An entropy bound for a polygonal well

(a) A particle in the plane has H = −∇² + N² (ħ²/2m = 1), where N = max[−2x − 3y, x − y, 3y − x]. Enclose its lowest energy E₀.
(b) As in (a), with N = max[−2x − 3y, 4x − y, 3y − x].
(c) As in (a), with N = max[−2x − 3y, 6x − y, 3y − x].

Bounds are rounded outwards (lower ones down, upper ones up). Percentage gaps come from the rounded numbers as printed.

(a) Cut the polygon N ≤ 1 into triangles from the origin. The polygon's sides are
  −2x − 3y = 1 from (−2/3, 1/9) to (2/5, −3/5): area 8/45, |∇N|² = 13
  x − y = 1 from (2/5, −3/5) to (2, 1): area 4/5, |∇N|² = 2
  3y − x = 1 from (2, 1) to (−2/3, 1/9): area 4/9, |∇N|² = 10
So its area is A = 8/45 + 4/5 + 4/9 = 64/45, and |∇N|² has the mean μ = (104/45 + 8/5 + 40/9)/(64/45) = 47/8.

The logarithmic Sobolev inequality and Gibbs's principle give βE₀ ≥ 2 + ln(πβ/Z) for every β > 0, where Z = ∫exp(−βN²) = A/β. The best β makes the right side 2. The logarithmic Sobolev bound is E₀ ≥ 2√(π/A) = 2√(45π/64) = 3√5·√π/4 > 2.97.

The state exp(−aN²/2) has the energy μa + 1/a. The best width of the trial state gives E₀ ≤ 2√μ = 2√(47/8) = √94/2 < 4.85.

So 2.97 ≤ E₀ ≤ 4.85, a gap of 39% of the upper bound. A grid gives about 3.51 (uncertified).

(b) The polygon's sides are
  −2x − 3y = 1 from (−2/3, 1/9) to (1/7, −3/7): area 17/126, |∇N|² = 13
  4x − y = 1 from (1/7, −3/7) to (4/11, 5/11): area 17/154, |∇N|² = 17
  3y − x = 1 from (4/11, 5/11) to (−2/3, 1/9): area 17/99, |∇N|² = 10
So its area is A = 17/126 + 17/154 + 17/99 = 289/693, and |∇N|² has the mean μ = (221/126 + 289/154 + 170/99)/(289/693) = 218/17.

The logarithmic Sobolev bound is E₀ ≥ 2√(π/A) = 2√(693π/289) = 6√77·√π/17 > 5.48.

The best width of the trial state gives E₀ ≤ 2√μ = 2√(218/17) = 2√3706/17 < 7.17.

So 5.48 ≤ E₀ ≤ 7.17, a gap of 24% of the upper bound. A grid gives about 5.85 (uncertified).

(c) The polygon's sides are
  −2x − 3y = 1 from (−2/3, 1/9) to (1/10, −2/5): area 23/180, |∇N|² = 13
  6x − y = 1 from (1/10, −2/5) to (4/17, 7/17): area 23/340, |∇N|² = 37
  3y − x = 1 from (4/17, 7/17) to (−2/3, 1/9): area 23/153, |∇N|² = 10
So its area is A = 23/180 + 23/340 + 23/153 = 529/1530, and |∇N|² has the mean μ = (299/180 + 851/340 + 230/153)/(529/1530) = 377/23.

The logarithmic Sobolev bound is E₀ ≥ 2√(π/A) = 2√(1530π/529) = 6√170·√π/23 > 6.02.

The best width of the trial state gives E₀ ≤ 2√μ = 2√(377/23) = 2√8671/23 < 8.10.

So 6.02 ≤ E₀ ≤ 8.10, a gap of 26% of the upper bound. A grid gives about 6.47 (uncertified).